An exciton in a spherical nanocrystal with an ionized acceptor

An electron (1) and a hole (2) have the mass ratio m₂/m₁ = 3. In excitonic units, without image forces, H = −0.375∇₁² − 0.125∇₂² + 2/r₁ − 2/r₂ − 1/r₁₂, in the continuum ball r < 0.25, with ψ = 0 at its wall. Enclose E, the lowest L = 0 level.

Bounds are rounded outwards (lower ones, floors and orbital energies down, and upper ones and Ritz values up). Gaps and differences come from the printed numbers.

With T₁ and T₂ the kinetic terms, 0.1T₁ + 0.005T₂ − 1/r₁₂ is hydrogen-like with 1/μ = 0.07625, so it's at least −μ/2 ≥ −6.6. The rest, with 0.9T₁ and 0.995T₂, has independent particles. Their orbitals, bounded by local energies and named as in hydrogen, put floors under the first levels. The last column is an estimate from above, from the largest basis below.
level | orbitals | their energies | floor | Ritz value
1 | 1s 1s | 72.1, −2.2 | 63.3 | 68.6
2 | 1s 2s | 72.1, 52.8 | 118.3 | 124.5
3 | 2p 2p | 123.7, 25.0 | 142.1 | 153.4
4 | 1s 3s | 72.1, 148.1 | 213.6 | 220.1
5 | 2p 3p | 123.7, 99.7 | 216.8 | 228.9
Given a floor ρ under level 2, Temple's inequality is E ≥ ⟨H⟩ − variance/(ρ − ⟨H⟩) for ⟨H⟩ < ρ. Lehmann's method optimizes it, and can use any later floor that exceeds the previous level's Ritz value, as at levels 2, 3 and 4.

Let x₁, x₂ and x₁₂ be the distances in units of the radius. Trial functions are (1 − x₁)(1 − x₂) times a polynomial Q in them.
Q = 1 has, in the unit ball, ⟨−½∇₁²⟩ = 5, ⟨−½∇₂²⟩ = 5, ⟨1/x₁⟩ = 5/2, ⟨1/x₂⟩ = 5/2 and ⟨1/x₁₂⟩ = 25/14. In H these count 12, 4, 8, −8 and −4 times. So ⟨H⟩ ≈ 60.00 + 20.00 + 20.00 − 20.00 − 7.14, and E ≤ 72.9. With variance 1628, Temple subtracts 1628/45.44: E ≥ 37.0, which is weaker than level 1's floor.
Q = 5 + x₁ − 3x₂ − x₁₂ has ⟨−½∇₁²⟩ = 2402/479, ⟨−½∇₂²⟩ = 2716/479, ⟨1/x₁⟩ = 12868/5269, ⟨1/x₂⟩ = 16072/5269 and ⟨1/x₁₂⟩ = 31732/15807. So ⟨H⟩ ≈ 60.18 + 22.68 + 19.54 − 24.40 − 8.03, and E ≤ 70.0. With variance 1055, Temple subtracts 1055/48.33: E ≥ 48.1, which is weaker than level 1's floor.
Q = 16 + 20x₁ − 18x₂ − 3x₁₂ − 13x₁² − 4x₁x₂ + 6x₂² − 2x₁x₁₂ + 2x₂x₁₂ + x₁₂² has ⟨−½∇₁²⟩ ≈ 4.97050, ⟨−½∇₂²⟩ ≈ 5.73454, ⟨1/x₁⟩ = 455860/195359, ⟨1/x₂⟩ ≈ 3.11105 and ⟨1/x₁₂⟩ ≈ 1.93682. So ⟨H⟩ ≈ 59.65 + 22.94 + 18.67 − 24.89 − 7.75, and E ≤ 68.7. With variance 57.67, Temple subtracts 57.67/49.68: E ≥ 67.4.

All Q up to a given degree, with gaps relative to ⟨1/r₁₂⟩ ≈ 7.77:
degree | functions | level whose floor is used | Lehmann lower | Ritz upper | relative gap | seconds, given the integrals
0 | 1 | 2 | 37 | 72.9 | 4.6 | 0.007
1 | 4 | 2 | 52 | 69.9 | 2.3 | 0.01
2 | 10 | 4 | 68.26 | 68.614 | 0.046 | 0.01
3 | 20 | 4 | 68.536 | 68.5630 | 0.0035 | 0.01
4 | 35 | 4 | 68.55925 | 68.560246 | 1.3e-4 | 0.02
5 | 56 | 4 | 68.560117 | 68.5601690 | 6.7e-6 | 0.02
7 | 120 | 4 | 68.5601637 | 68.56016597 | 2.9e-7 | 0.03
9 | 220 | 4 | 68.56016554 | 68.56016589 | 4.5e-8 | 0.07
The first of these printed bounds to beat the floor 63.3 is at degree 2.

At degree 5, keeping only some powers of x₁₂, with the best Ritz value standing for E:
powers | functions | Lehmann | Ritz | E − Lehmann | Ritz − E
0 only | 21 | 68.33 | 68.67 | 0.23 | 0.11
0, 2, 4 | 34 | 68.46 | 68.573 | 0.10 | 0.013
0, 1 | 36 | 68.552 | 68.5629 | 0.0082 | 0.0027

The best function's kinetic energies are 59.64 and 23.14, and the central charge contributes 18.63 and −25.08 (uncertified). As the radius varies:
radius | lower | upper
0.15 | 204.383 | 204.384
0.2 | 111.299 | 111.300
0.25 | 68.560 | 68.561
0.3 | 45.506 | 45.507